A two-dimensional exciton in a trap: a lower bound from the local energy, built term by term

Particles 1 and 2 move in the xy plane with masses 1 and 4 and charges −1 and 1, around a fixed centre. The distances of 1 and 2 from the centre are a and b, and from each other u. Throughout, ∇² stands for Σ∇ᵢ²/mᵢ and ∇f·∇g for Σ∇ᵢf·∇ᵢg/mᵢ, summed over the moving particles. Harmonic traps of frequencies 3 and 8 pull 1 and 2 towards the centre. E is the ground-state energy. In units with ħ = 1, in which the Coulomb energy of unit charges at unit distance is 1,
  H = −∇²/2 + V, with V = −1/u + 9a²/2 + 128b².
A large variational calculation gives E ≈ 7.34629 (computed). The task is to prove a lower bound without a basis set.

The configurations are |a − b| ≤ u ≤ a + b. The cosines of the triangle's angles at 1, 2 and the centre are c₁ = (a² + u² − b²)/(2au), c₂ = (b² + u² − a²)/(2bu) and c = (a² + b² − u²)/(2ab). The lowest state is unique and has no nodes, so it is a function of a, b and u. With Δ = ∇²,
  |∇a|² = 1, |∇b|² = 1/4, |∇u|² = 5/4, ∇a·∇b = 0, ∇a·∇u = c₁, ∇b·∇u = c₂/4, Δa = 1/a, Δb = 1/(4b), Δu = 5/(4u).

The local energy of φ = exp(−S) is
  W = Hφ/φ = V + ΔS/2 − |∇S|²/2.
For any state ψ of this form, integration by parts gives ⟨ψ|H − W|ψ⟩ = ∫|∇ψ − ψ∇φ/φ|²/2 ≥ 0, so E ≥ inf W (Barta's inequality). Here S must be finite inside the region. It may have cusps, but no kink across a surface, which would add a delta function to W. W is concave in the coefficients of S, so optimizing them is a convex problem with one constraint for each configuration, and only a few constraints are active. Adding a multiple of f to S changes W at the rate Δf/2 − ∇S·∇f. It can raise the best bound by at most its coefficient times the sum of these rates, weighted by the active constraints' Lagrange multipliers. Limits are for ε → 0⁺. Where W diverges, the constraint is that its leading coefficient is not negative, and the rates are those of that coefficient. The rates use the printed coefficients. Multipliers and optimized values are only computed. The multipliers add up to 1, apart from those where W diverges, and negligible ones are left out. “Proved” means that W ≥ the bound, with its denominators cleared, was verified rigorously for all configurations by Bernstein subdivision. Proved bounds are rounded down, and the gaps and their percentages come from the bounds and E as printed.

Start with S = αu + βa² + γb², for which
  W = (5α − 8)/(8u) − 5α²/8 + 2β + γ/2 + (9 − 4β²)a²/2 − 2αβac₁ + (256 − γ²)b²/2 − αγbc₂/2.
With γ = 14, β = 0.9 and α = 1.6, E ≥ 5.43 is proved, which leaves a gap of 1.9 to the computed E.
At the optimum, the active constraints are:
  (1) a = 0.431, b = 0.164, u = 0.595 (in line on opposite sides of the centre): multiplier 1
  (2) a = ε, b = 2ε, u = ε (both at the centre, in line on the same side of the centre): εW → 5α/8 − 1, multiplier 4.5

Each new term comes from a scan of simple ones, with constants sized from the variational wave function. Every candidate in turn is added, with all the coefficients roughly optimized, and one is picked by how much of the gap it closes, with a penalty for a long Δf. The other candidates shown are sampled afterwards, favouring those that gain, but leaving out any that beat it or nearly tie. Pairs of the candidates shown are tried too, though some may be skipped. A pair is kept only if it looks clearly better than those tried that include the term picked and have no tiny coefficient. The search also tries dropping a term that it added earlier, or changing any constant in it. These tries are reported only when they are adopted.

Round 1. About 180 candidates are tried for a term δf, including these:
  f = ab/(a + b), Δf = (a − b)(a³ − 4b³)/(4ab(a + b)³). It makes εW → δ/8 at a = 0.2 + ε, b = ε, u = 0.2, so δ ≥ 0.
  f = ln(1 + u), Δf = 5/(4u(1 + u)²).
  f = ln(0.3 + a + b + u), Δf = 1/(a(0.3 + a + b + u)) + 1/(4b(0.3 + a + b + u)) + 5/(4u(0.3 + a + b + u)) − (5 + 4c₁ + c₂)/(2(0.3 + a + b + u)²). It makes εW → 5δ/28 at a = 0.2 + ε, b = ε, u = 0.2, so δ ≥ 0.
  f = ln(0.5 + u²), Δf = 10/(1 + 2u²)².
  f = ln(0.3 + a + u), Δf = 1/(a(0.3 + a + u)) + 5/(4u(0.3 + a + u)) − (9 + 8c₁)/(4(0.3 + a + u)²). It makes εW → δ at a = ε, b = 0.2 + ε, u = 0.2, so δ ≥ 0.
  f = ln(0.03 + (a − b)²), Δf = 2(a − b)/(a(0.03 + (a − b)²)) − (a − b)/(2b(0.03 + (a − b)²)) + 5/(2(0.03 + (a − b)²)) − 5(a − b)²/(0.03 + (a − b)²)². It makes εW → −5δ/7 at a = 0.2 + ε, b = ε, u = 0.2, so δ ≤ 0.
  f = ln(1 + a² + u²), Δf = (9 + a² + 4b²)/(1 + a² + u²)².
With all the coefficients optimized again:
  f | rates at (1), (2) | weighted sum | best δ | bound
  ab/(a + b) | −0.85, 0.072 | −0.53 | no gain (meaning under about 1% of what is left to gain)
  ln(1 + u) | −2.0, 0.63 | 0.84 | 1.5 | 6.47
  ln(0.3 + a + b + u) | −4.4, 4.0 | 14 | no gain
  ln(0.5 + u²) | −3.8, 0 | −3.8 | −0.21 | 6.12
  ln(0.3 + a + u) | −4.3, 3.8 | 13 | no gain
  ln(0.03 + (a − b)²) | −7.3, 0 | −7.3 | −0.0044 | 5.50
  ln(1 + a² + u²) | −2.4, 0 | −2.4 | −0.23 | 5.92
Keep ln(1 + u), so that S = αu + βa² + γb² + δ ln(1 + u).
With δ = 1.5, γ = 14.8, β = 1.47 and α = 0.13, E ≥ 6.46 is proved, which leaves a gap of 0.89.
At the optimum, the active constraints are:
  (1) a = 0.022, b = 0.173, u = 0.151 (in line on the same side of the centre): multiplier 0.82
  (2) a = 1.25, b = 0.106, u = 1.356 (in line on opposite sides of the centre): multiplier 0.18

Round 2. About 180 candidates are tried for a term ηf, including these:
  f = ln(0.05 + a²), Δf = 80/(1 + 20a²)².
  f = ln(0.03 + (a − b)²). It makes εW → −5η/7 at a = 0.2 + ε, b = ε, u = 0.2, so η ≤ 0.
  f = (u − a)/(0.5 + b), Δf = −1/(a(0.5 + b)) + 5/(4u(0.5 + b)) − (u − a)/(4b(0.5 + b)²) − c₂/(2(0.5 + b)²) + (u − a)/(2(0.5 + b)³). It makes εW → −5η/7 at a = ε, b = 0.2 + ε, u = 0.2, so η ≤ 0.
  f = ln(0.5 + a + b − u), Δf = 1/(a(0.5 + a + b − u)) + 1/(4b(0.5 + a + b − u)) − 5/(4u(0.5 + a + b − u)) − (5 − 4c₁ − c₂)/(2(0.5 + a + b − u)²). It makes εW → η/4 at a = 0.2 + ε, b = ε, u = 0.2, so η ≥ 0.
  f = ln(0.3 + (a − b)²), Δf = 2(a − b)/(a(0.3 + (a − b)²)) − (a − b)/(2b(0.3 + (a − b)²)) + 5/(2(0.3 + (a − b)²)) − 5(a − b)²/(0.3 + (a − b)²)². It makes εW → −5η/34 at a = 0.2 + ε, b = ε, u = 0.2, so η ≤ 0.
  f = ln(0.5 + a²), Δf = 8/(1 + 2a²)².
With all the coefficients optimized again:
  f | rates at (1), (2) | weighted sum | best η | bound
  ln(0.05 + a²) | 40, −6.8 | 32 | 0.017 | 6.61
  ln(0.03 + (a − b)²) | −140, −8.1 | −120 | −0.00054 | 6.49
  (u − a)/(0.5 + b) | −34, −2.1 | −28 | −0.11 | 6.72
  ln(0.5 + a + b − u) | 34, 2.2 | 28 | 0.065 | 6.56
  ln(0.3 + (a − b)²) | −20, −6.5 | −18 | −0.0058 | 6.49
  ln(0.5 + a²) | 4.1, −5.1 | 2.4 | 0.26 | 6.78
Keep ln(0.5 + a²), so that S = αu + βa² + γb² + δ ln(1 + u) + η ln(0.5 + a²).
With η = 0.26, δ = 2.8, γ = 15, β = 1.5 and α = −1.1, E ≥ 6.77 is proved, which leaves a gap of 0.58.
The search went further, but those steps are left out, as each gained little or was not proved.

In all, S = −1.1u + 1.5a² + 15b² + 2.8 ln(1 + u) + 0.26 ln(0.5 + a²)
gives E ≥ 6.77. The gap is 30% of the first one.